Ten s and d bosons between the U(5), O(6) and SU(3) limits: the lowest L = 8 level

In the interacting boson model of a nucleus, ten bosons occupy one s and five d states. With n_d the number of d bosons, d̃_m = (−1)^m d_(−m) and T_k = [d† × d̃] coupled to rank k,
H = 50 n_d − Q·Q − n_d², Q = d†s + s†d̃ − 0.8 (√7/2) T₂,
in units of the quadrupole strength. Bound E, the lowest energy with angular momentum L = 8.

After allowing for any numerical error, bounds are rounded outwards (lower ones down, upper ones up), and gaps come from the printed numbers. In the pair matrices, diagonal elements are rounded down, and the others away from zero.

Q = 0.2 Q′ + 0.8 Q″ mixes generators of O(6) and SU(3), so Q·Q = 0.2 Q′·Q′ + 0.8 Q″·Q″ − 0.28 T₂·T₂. In the labels σ of O(6) and τ of O(5), Q′·Q′ = σ(σ + 4) − τ(τ + 3), while Q″·Q″ = C/2 − 3L(L + 1)/8 with the SU(3) Casimir C = λ² + μ² + λμ + 3λ + 3μ, and T₂·T₂ = [4n_d(n_d + 5) − 4τ(τ + 3) + L(L + 1)]/14. So at L = 8, H = f − 0.2 σ(σ + 4) − 0.4 C, with f = 50.4 n_d − 0.92 n_d² + 0.12 τ(τ + 3) + 23.04, and E is at least the sum of the parts' minima. This L allows τ = 4, 5, 6, 7, 8, … with n_d = τ, τ + 2, …, and f is least at n_d = 4, τ = 4. With σ ≤ 10 and C ≤ 20·23 (at λ = 20, μ = 0), E ≥ 213.28 − 28 − 184 ≥ 1.28. The first two parts both conserve τ, and together are tridiagonal in n_d, since σ(σ + 4) = 10·14 − P†P with P = d̃·d̃ − s². At τ = 4 the diagonal is (191.28, 275.28, 355.12, 430.8) and the off-diagonal −0.2·(√780, √720, √204), with no eigenvalue below 190.90. Next, τ = 5 has none below 232.54, τ = 6 none below 272.99 and τ = 7 none below 312.24, nor do the remaining τ. So E ≥ 190.90 − 184 ≥ 6.90.

H is also a sum over 45 pairs, once one-body terms are shared among 9 partners. On the pair states (s², d²) of spin 0, (sd, d²) of spin 2 and d² of spin 4, the pair Hamiltonian, rounded so that its lowest eigenvalues can only fall, is [−1.1112, −4.4722; −4.4722, 6.1777], [2.6533, 2.9934; 2.9934, 8.8977] and 7.7777, with lowest eigenvalues ≥ −3.2359, 1.4501 and 7.7777. So E ≥ 45·(−3.2359) ≥ −145.62. Fixing ⟨L·L⟩ = 72 gives −19.42. That optimum is no state, since its unrounded moments give ⟨|d†s − s†d̃|²⟩ ≈ −29.

Squares of one-body operators can't be negative, so they can be subtracted from H first, as can any multiple of L·L − 72, which vanishes in this sector. The best choice, rounded, is O₁†·O₁ + 0.93 (L·L − 72), with O₁ = −0.5 d†s + 1.5 s†d̃ + 0.1 (√7/2) T₂. The pair matrices become [0.0991, −1.1181; −1.1181, 17.0468], [0.6305, 2.8063; 2.8063, 14.2293] and 0.0718, with lowest eigenvalues ≥ 0.0256, 0.0741 and 0.0718. So E ≥ 45·0.0256 ≥ 1.15. Unrounded, the bound is 1.85. Reoptimized, it falls to −19.42 without the squares of rank 2, while any other one kind can be left out to these digits.

The lowest L = 8 states of the three symmetry limits, and diagonalization (86 states), give upper bounds. The relaxations' moments are uncertified.
source | bound on E | ⟨n_d⟩ | ⟨n_d²⟩ | ⟨Q·Q⟩
U(5) vibrator | ≤ 93.69 | 4.00 | 16.00 | 90.32
O(6) γ-soft rotor | ≤ 110.61 | 5.36 | 30.45 | 127.13
SU(3) rotor | ≤ 121.37 | 6.95 | 50.08 | 175.93
diagonalization | ≤ 66.34 | 4.64 | 22.40 | 143.40
with squares (40 ms) | ≥ 1.85 | 2.01 | 18.37 | 80.47
pairs and L·L (30 ms) | ≥ −19.42 | 2.54 | 25.44 | 121.16
So 6.90 ≤ E ≤ 66.34, with the lower bound from the tridiagonal matrices. Relative to the quadrupole energy 143.40, the gaps are 45% for the separate Casimirs, 41% for the tridiagonal bound, 60% for pairs with ⟨L·L⟩ fixed and 45% with squares. Those last two fix only the mean of L·L, and mixing 6/35 of the true L = 20 level into the L = 0 one meets that at the energy (6/35)·350.00 + (29/35)·(−64.01) ≈ 6.96, which no positivity condition could exclude.

Two lower bounds and the upper bound, for even L up to 8:
L | tridiagonal | with squares | E ≤
0 | −194.39 | −64.54 | −64.01
2 | −146.17 | −59.21 | −35.59
4 | −96.54 | −46.46 | −4.86
6 | −45.51 | −26.09 | 29.10
8 | 6.90 | 1.85 | 66.34
E(2) − E(0) lies between 4.80 and 28.95, and the ratio [E(4) − E(0)]/[E(2) − E(0)] between 0.61 and 12.33.